Barta's bound for the XXZ model on a nonagonal prism

For 18 spins 1/2, H = Σ (−SᵢˣSⱼˣ − SᵢʸSⱼʸ − 0.5 SᵢᶻSⱼᶻ) over 27 bonds: the path 1–2–…–9, the path 10–11–…–18, 1–9, 1–10, 2–11, 3–12, 4–13, 5–14, 6–15, 7–16, 8–17, 9–18, 10–18. Bound the lowest energy E with total Sᶻ = 0, and the step from E to the lowest energy with Sᶻ = 1.

Bounds are rounded outwards (lower ones down, upper ones up) unless marked “about”. Errors and the step's range come from the printed bounds.

Every exchange element is −1/2, though the graph has odd loops, so E ≥ min Hψ/ψ for any ψ > 0 on the 48,620 configurations with 9 spins down. If a counts antiparallel bonds, ψ = 1 has Hψ/ψ = −3.375 − 0.25a. As a is at most 25 and averages 27×2×9×9/(18×17) = 243/17, −9.625 ≤ E ≤ −6.948.

Take ψ = tᵃ with t = 1.06. Exchanging an antiparallel bond's spins adds −½t^(the change in a) to the diagonal energy. The worst configuration at each a:
a | configurations | down spins of the worst | Hψ/ψ
25 | 18 | {2,4,6,8,9,10,12,14,16} | 2.875 − ½(2 + 4t⁻² + 19t⁻⁴) ≥ −7.430
23 | 36 | {1,2,4,6,8,10,12,14,16} | 2.375 − ½(2t² + 6t⁻² + 15t⁻⁴) ≥ −7.360
21 | 636 | {3,4,6,8,9,10,11,14,16} | 1.875 − ½(10 + 4t⁻² + 7t⁻⁴) ≥ −7.678
19 | 2412 | {1,3,5,6,8,10,12,14,16} | 1.375 − ½(2t² + 8 + 6t⁻² + 3t⁻⁴) ≥ −7.607
17 | 8244 | {3,4,7…11,14,15} | 0.875 − ½(t⁴ + 16) ≥ −7.757
15 | 15,132 | {1,4,5,7,8,10,11,13,16} | 0.375 − ½(2t⁴ + 2t² + 11) ≥ −7.512
13 | 14,040 | {3…11} | −0.125 − ½(5t⁴ + 8) ≥ −7.282
11 | 6264 | {1…8,10} | −0.625 − ½(5t⁴ + 4t² + 2) ≥ −7.029
9 | 1586 | {1…9} | −1.125 − ½(9t⁴) ≥ −6.807
7 | 216 | {1…6,10,11,12} | −1.625 − ½(3t⁴ + 4t²) ≥ −5.766
5 | 36 | {1…5,10,11,12,13} | −2.125 − ½(2t⁴ + 2t² + 1) ≥ −5.012
So E ≥ −7.757. Raising t worsens the row a = 17, and lowering it a = 21. Numerically, those values of a hold 29% and 4.5% of the true state's weight.

For comparison, a star of d bonds with Sᶻ = m has its lowest level at −Δ/4 − ½√((d+1)²/4 + (Δ² − 1)m²) if |m| ≤ (d − 1)/2, where Δ = −0.5 is the zz coupling. Its polarized states, at Δd/4, lie higher. H is half the sum of the stars of 3 bonds around every site, with the minima 0.125 − 4/4, so E ≥ ½(−18×0.875) = −7.875.

The eigenvector certifies −7.17060 ≤ E ≤ −7.17059. Barta's and Rayleigh's bounds, each optimized, with parameters counted after symmetry and errors relative to that upper end:
  tᵃ (1 parameter, 0.1 s): −7.745 (8.0%) and −7.097 (1.0%)
  a factor per bond (2 parameters): −7.743 (8.0%) and −7.097 (1.0%)
  + pairs at distance 2 (4 parameters, 0.1 s): −7.448 (3.9%) and −7.150 (0.29%)
  + all pairs (8 parameters, 0.2 s): −7.244 (1.0%) and −7.1695 (0.015%)
Rayleigh's best t is about 1.094, and at its unrounded value Barta's bound is about −7.84.

With 8 spins down, such functions give [−7.185, −7.11961]. So by them alone the step lies between −7.185 + 7.1695 = −0.0155 and −7.11961 + 7.244 = 0.12439, which doesn't even show its sign. That sector's eigenvector certifies [−7.12041, −7.12040], and the two eigenvectors narrow the difference to [0.05018, 0.0502].